A particle in a wavy disc with the harmonics 2, 3 and 4

A hard wall follows (1.25ρ cos t, ρ sin t), with ρ = 1 − 0.1 cos 2t + 0.1 cos 3t − 0.05 cos 4t. Bound the lowest eigenvalue λ of the continuum −∇² inside.

Bounds, including those on the sums u and v, are rounded outwards (lower ones down, upper ones up). Percentages come from the printed bounds.

The area is 1.2640625π, so Faber–Krahn gives λ ≥ 4.575. In polar coordinates, these two sums solve −∇²ψ = k²ψ exactly, for k = 2.15 and 2.23:

u = J₀(2.15r) − 0.03 J₁(2.15r) cos θ + 0.09 J₂(2.15r) cos 2θ + 0.59 J₃(2.15r) cos 3θ − 0.95 J₄(2.15r) cos 4θ + 0.78 J₅(2.15r) cos 5θ − 5.6 J₆(2.15r) cos 6θ + 17 J₇(2.15r) cos 7θ
v = J₀(2.23r) + 0.07 J₁(2.23r) cos θ + 0.62 J₃(2.23r) cos 3θ − 0.86 J₄(2.23r) cos 4θ + 0.56 J₅(2.23r) cos 5θ − 4.3 J₆(2.23r) cos 6θ + 12 J₇(2.23r) cos 7θ

Along the part of the wall that symmetry doesn't repeat, with each term rounded to three decimals and left out if that gives zero:

t | r, θ | u on the wall | v on the wall
0° | 1.188, 0.0° | −0.074 − 0.015 + 0.041 + 0.134 − 0.075 + 0.017 − 0.027 + 0.015 = 0.016 | −0.119 + 0.032 + 0.151 − 0.077 + 0.014 − 0.025 + 0.014 = −0.010
15° | 1.184, 12.1° | −0.071 − 0.014 + 0.037 + 0.107 − 0.049 + 0.008 − 0.008 + 0.001 = 0.011 | −0.116 + 0.031 + 0.121 − 0.050 + 0.007 − 0.007 + 0.001 = −0.013
30° | 1.163, 24.8° | −0.048 − 0.014 + 0.026 + 0.034 + 0.011 − 0.008 + 0.020 − 0.013 = 0.008 | −0.093 + 0.030 + 0.039 + 0.011 − 0.007 + 0.019 − 0.012 = −0.013
45° | 1.108, 38.7° | 0.011 − 0.012 + 0.008 − 0.050 + 0.054 − 0.012 + 0.011 = 0.010 | −0.034 + 0.028 − 0.057 + 0.055 − 0.010 + 0.011 = −0.007
60° | 1.041, 54.2° | 0.089 − 0.010 − 0.011 − 0.095 + 0.039 − 0.010 + 0.006 = 0.008 | 0.044 + 0.022 − 0.109 + 0.040 − 0.010 + 0.005 = −0.008
75° | 1.009, 71.5° | 0.127 − 0.005 − 0.028 − 0.076 − 0.012 + 0.008 − 0.004 − 0.004 = 0.006 | 0.082 + 0.012 − 0.088 − 0.012 + 0.007 − 0.004 − 0.004 = −0.007
90° | 1.050, 90.0° | 0.079 − 0.037 − 0.050 + 0.013 = 0.005 | 0.033 − 0.051 + 0.013 = −0.005
105° | 1.153, 108.5° | −0.038 + 0.005 − 0.032 + 0.104 − 0.019 − 0.015 − 0.008 + 0.010 = 0.007 | −0.084 − 0.011 + 0.118 − 0.019 − 0.012 − 0.008 + 0.009 = −0.007
120° | 1.255, 125.8° | −0.142 + 0.008 − 0.013 + 0.143 + 0.072 − 0.030 − 0.021 = 0.017 | −0.184 − 0.017 + 0.161 + 0.073 − 0.028 − 0.018 = −0.013
135° | 1.269, 141.3° | −0.154 + 0.010 + 0.009 + 0.067 + 0.084 + 0.022 + 0.024 = 0.062 | −0.197 − 0.022 + 0.076 + 0.086 + 0.018 + 0.022 = −0.017
150° | 1.163, 155.2° | −0.048 + 0.014 + 0.026 − 0.034 + 0.011 + 0.008 + 0.020 + 0.013 = 0.010 | −0.093 − 0.030 − 0.039 + 0.011 + 0.007 + 0.019 + 0.012 = −0.113
165° | 1.010, 167.9° | 0.127 + 0.016 + 0.032 − 0.075 − 0.029 − 0.004 − 0.003 = 0.064 | 0.082 − 0.038 − 0.086 − 0.029 − 0.003 − 0.003 = −0.077
180° | 0.938, 180.0° | 0.215 + 0.017 + 0.032 − 0.078 − 0.033 − 0.006 − 0.007 − 0.003 = 0.137 | 0.172 − 0.040 − 0.089 − 0.034 − 0.005 − 0.007 − 0.003 = −0.006

A fine grid with a bound on the second derivative proves u ≥ 0.0048 and v ≤ −0.0043 on the whole wall. As v(0) = 1, a nodal domain of v lies inside, so λ ≤ 2.23² = 4.9729. If u were negative somewhere inside, that nodal domain would have the level 2.15², and so by Faber–Krahn an area of at least 1.251π. For r ≤ 0.15, |Jₘ(x)| ≤ (x/2)ᵐ/m! gives u ≥ J₀(0.3225) − 0.007 > 0. The remaining area 1.2415625π is too small. So u is positive, and by Barta λ ≥ 2.15² = 4.6225. Linear programs for the coefficients, which must leave a margin for the gaps in the grid, give:

highest order | lower | upper | gap/upper | time
0 | 3.54 | 6.59 | 46% | 0.1 s
1 | 3.75 | 5.89 | 36% | 0.2 s
2 | 3.89 | 5.81 | 33% | 0.2 s
4 | 4.54 | 5.04 | 9.9% | 0.3 s
7 | 4.66 | 4.93 | 5.5% | 0.5 s
11 | 4.73 | 4.87 | 2.9% | 0.9 s
17 | 4.767 | 4.835 | 1.4% | 1.0 s

The best lower bound, 4.767, beats Faber–Krahn by 4.2%.